The best shape of cluster for the t–J model on the square bilayer at n = 7/8

Spin-½ electrons move on an infinite two-dimensional lattice with sites A and B in each cell, and the operators c are projected so that no site is doubly occupied. Each cell's bonds, with the far end's cell offset in brackets, are of two types:
  α: A–A(1,0), B–B(1,0), A–A(0,1), B–B(0,1), with t = 1, J = 1
  β (between the layers): A–B, with t = 2, J = 4
Each site has five bonds.

  H = Σ_bonds [−t T_ij + J(S_i·S_j − (1/4) n_i n_j)],

with T_ij = Σ_σ (c†_iσ c_jσ + h.c.), n_i = n_i↑ + n_i↓ and S_i the spin at i. There are n = 7/8 electrons per site, or 7/4 per cell, and e is the ground-state energy per site.

Which of these clusters of seven sites gives the highest lower bound on e? Sites are named by position, so B10 is site B of cell (1,0).
  (a) A00 B00 A01 A11 A20 A21 A22
  (b) A01 B01 A02 A12 A20 A21 A22
  (c) A02 A10 A11 A12 B12 A13 A22
  (d) A00 B00 A01 A02 B02 A11 B11
  (e) A00 B00 A01 A02 A11 A12 A22
  (f) A01 B01 A02 B02 A10 A11 B12
  (g) A01 B01 A02 B02 A10 A11 B11
  (h) A00 B00 A01 B01 A02 A11 B11
  (i) A00 B00 A01 B01 A10 B10 A11

Bounds are rounded outwards (lower ones down, upper ones up). Gaps come from the printed numbers.

Averaging a ground state over the lattice's symmetries keeps its energy and gives equivalent terms equal means. All sites are equivalent. So if a cluster operator h has the same total coefficient, for each type of term, as one cell of H − μ Σ n_i, then 2e − 1.75μ = ⟨h⟩, which is at least the lowest level λ of h over all sectors of particle number and Sᶻ. Each bound has its own best μ, and a cluster's means refer to a mixture of the lowest states of h with the right density. A cell has four α bonds and one β bond, so with the sites numbered as listed, equal weights are:
cluster | bonds | shape | weight of a bond (α, β) | of a site
(a) | α 13 34 46 56 67, β 12 | tree | 4/5, 1 | 2/7
(b) | α 13 34 47 56 67, β 12 | path | 4/5, 1 | 2/7
(c) | α 14 23 34 46 47, β 45 | tree | 4/5, 1 | 2/7
(d) | α 13 34 36, β 12 45 67 | tree | 4/3, 1/3 | 2/7
(e) | α 13 34 35 46 56 67, β 12 | 4-ring, three dangling sites | 2/3, 1 | 2/7
(f) | α 13 16 24 47 56, β 12 34 | 4-ring, three dangling sites | 4/5, 1/2 | 2/7
(g) | α 13 16 24 27 56, β 12 34 67 | two 4-rings, one dangling site | 4/5, 1/3 | 2/7
(h) | α 13 24 35 36 47, β 12 34 67 | two 4-rings, one dangling site | 4/5, 1/3 | 2/7
(i) | α 13 15 24 26 37 57, β 12 34 56 | three 4-rings | 2/3, 1/3 | 2/7

Upper bounds come from trial states. Uncorrelated sites, filled at random, have energy −49/64. A Fermi sea with one fixed spin direction on each site in a doubled cell (a net spin of 0.06 per site, densities that differ by up to 0.23 on equivalent sites) gives e ≤ −1.5902. Separate strips holding 4/5 of the bonds, in matrix-product states of bond dimension 120, give e ≤ −2.3968. A gap is the distance from a lower bound to −2.3968, relative to the energy −49/64 + 2.3968 ≈ 1.6312 gained over the uncorrelated sites.

Each bound is at its best μ. N lists the particle numbers in one optimal mixture, with uncertified probabilities.
cluster | equal weights | optimized weights | gap | N | seconds
(a) | −3.4316 | −3.0558 | 40% | 6 (0.875), 7 (0.125) | 0.4
(b) | −3.4951 | −3.0814 | 42% | 6 (0.873), 7 (0.126), others (0.001) | 0.7
(c) | −2.9115 | −2.6695 | 17% | 6 (0.875), 7 (0.125) | 0.4
(d) | −3.1064 | −2.9836 | 36% | 6 (0.875), 7 (0.125) | 0.2
(e) | −3.3431 | −2.9549 | 34% | 5 (0.17), 6 (0.53), 7 (0.30) | 0.5
(f) | −2.9620 | −2.6951 | 18% | 4 (0.03), 5 (0.35), 6 (0.09), 7 (0.53) | 0.6
(g) | −2.8251 | −2.6577 | 16% | 4 (0.044), 5 (0.322), 6 (0.100), 7 (0.534) | 0.5
(h) | −2.8080 | −2.6144 | 13% | 5 (0.44), 7 (0.56) | 0.4
(i) | −2.7694 | −2.6408 | 15% | 4 (0.01), 5 (0.36), 6 (0.14), 7 (0.49) | 0.2

Cluster (h) is best after optimization, while with equal weights (i) is best. More bonds do not settle it: (i) has 9, against 8 in (h). Reweighting helps (b) most, by 0.4137.

The weights of (b), at μ = 0.59, round to
  h = −0.02 T_13 − 3.48 T_34 − 0.39 T_47 − 0.05 T_56 − 0.06 T_67 − 2 T_12 + 3.29 S_1·S_3 + 0.43 S_3·S_4 + 0.18 S_4·S_7 + 0.1 S_6·S_7 + 4 S_1·S_2 + 0.47 n_1 n_3 − 1.58 n_3 n_4 − 0.47 n_4 n_7 + 0.21 n_5 n_6 + 0.37 n_6 n_7 − n_1 n_2 + 2.3 n_1 + 0.41 n_2 − 1.4 n_3 − 1.37 n_4 − 0.26 n_5 − 0.62 n_6 − 0.24 n_7.
With 0, 1, 2, … electrons the lowest levels are about 0.00, −4.88, −6.12, −6.78, −7.10, −7.192, −7.196, −7.194. The proved minimum gives e ≥ [−7.1963 + 0.59 × 1.75]/2 = −3.0819. A separate certificate, not shown, has less rounded coefficients, and its own minimum over all particle numbers gives −3.0814.

The weights of (i), at μ = −0.75, round to
  h = −1.87(T_13 + T_15)/2 − 1.11(T_24 + T_26)/2 − 1.02(T_37 + T_57)/2 − 1.22 T_12 − 0.78(T_34 + T_56)/2 + 1.6(S_1·S_3 + S_1·S_5)/2 + 1.57(S_2·S_4 + S_2·S_6)/2 + 0.83(S_3·S_7 + S_5·S_7)/2 + 2.37 S_1·S_2 + 1.63(S_3·S_4 + S_5·S_6)/2 + 0.01(n_1 n_3 + n_1 n_5)/2 + 0.6(n_2 n_4 + n_2 n_6)/2 − 1.61(n_3 n_7 + n_5 n_7)/2 − 0.87 n_1 n_2 − 0.13(n_3 n_4 + n_5 n_6)/2 + 0.26 n_1 + 0.06 n_2 + 0.72(n_3 + n_5)/2 − 0.61(n_4 + n_6)/2 + 1.07 n_7.
The levels are about 0.00, −1.86, −3.52, −3.74, −3.968, −3.969, −3.969, −3.969. The proved minimum gives e ≥ [−3.9693 − 0.75 × 1.75]/2 = −2.6409. A separate certificate with less rounded coefficients gives −2.6408.

For (h), at μ = −0.65, h is the sum over rows of the coefficient times the average of the operators.
operators | equal share | mean at equal shares (uncertified) | optimized coefficient, rounded
T_ij on α bonds, total −4:
  T_13, T_36 | 2/5 | 0.09 | −1.57
  T_24, T_47 | 2/5 | 0.01 | −1.64
  T_35 | 1/5 | 0.65 | −0.79
T_ij on β bonds, total −2:
  T_12, T_67 | 2/3 | −0.001 | −0.62
  T_34 | 1/3 | 0.12 | −1.38
S_i·S_j on α bonds, total 4:
  S_1·S_3, S_3·S_6 | 2/5 | −0.21 | 2.38
  S_2·S_4, S_4·S_7 | 2/5 | −0.27 | 0.64
  S_3·S_5 | 1/5 | −0.06 | 0.98
n_i n_j on α bonds, total −1:
  n_1 n_3, n_3 n_6 | 2/5 | 0.83 | −0.07
  n_2 n_4, n_4 n_7 | 2/5 | 0.97 | −0.2
  n_3 n_5 | 1/5 | 0.18 | −0.73
S_i·S_j on β bonds, total 4:
  S_1·S_2, S_6·S_7 | 2/3 | −0.66 | 0.59
  S_3·S_4 | 1/3 | −0.45 | 3.41
n_i n_j on β bonds, total −1:
  n_1 n_2, n_6 n_7 | 2/3 | 0.99 | 0.21
  n_3 n_4 | 1/3 | 0.82 | −1.21
n_i, total 1.3:
  n_1, n_6 | 2/7 | 0.99 | −0.8
  n_2, n_7 | 2/7 | 1.00 | −0.67
  n_3 | 1/7 | 0.84 | 1.47
  n_4 | 1/7 | 0.97 | 0.82
  n_5 | 1/7 | 0.34 | 0.48
The levels are about 0.00, −1.68, −3.29, −3.79, −4.056, −4.092, −4.064, −4.090. The proved minimum gives e ≥ [−4.0923 − 0.65 × 1.75]/2 = −2.6149. A separate certificate with less rounded coefficients gives −2.6144. Equal weights let ⟨n_2 n_4⟩ exceed ⟨n_3 n_5⟩ by 0.79, and the optimum brings both to about 0.76.

The gap 0.2176 of (h) splits among the terms of H by the difference of their uncertified means:
term | coefficient per site | mean in the bound | in the best trial state | part of the gap
T_ij on α bonds | −2 | 0.18202 | 0.11168 | 0.141
T_ij on β bonds | −1 | 0.15513 | 0.15977 | −0.005
S_i·S_j on α bonds | 2 | −0.14583 | −0.05207 | 0.188
n_i n_j on α bonds | −0.5 | 0.76110 | 0.76074 | 0.0002
S_i·S_j on β bonds | 2 | −0.51380 | −0.56696 | −0.106
n_i n_j on β bonds | −0.5 | 0.79082 | 0.79058 | 0.0001

Two shapes can share H, each adding its own λ. Pairing (h) with (c) gives −2.6130, and pairing it with (a), (b), (d), (e), (f), (g) or (i) gains nothing at this precision.

Result: −2.6130 ≤ e ≤ −2.3968, a gap of 13%. The lower bound comes from pairing (h) with (c), by a separate certificate that is not shown. The best mean-field energy found, −1.5902, is too high by 0.8066 to 1.0228.

With J tripled, the optimized bounds become (a) −7.8258, (b) −7.8424, (c) −7.0692, (d) −7.5716, (e) −7.8067, (f) −7.2051, (g) −7.1837, (h) −7.0683 and (i) −7.1757, so the lead is unchanged.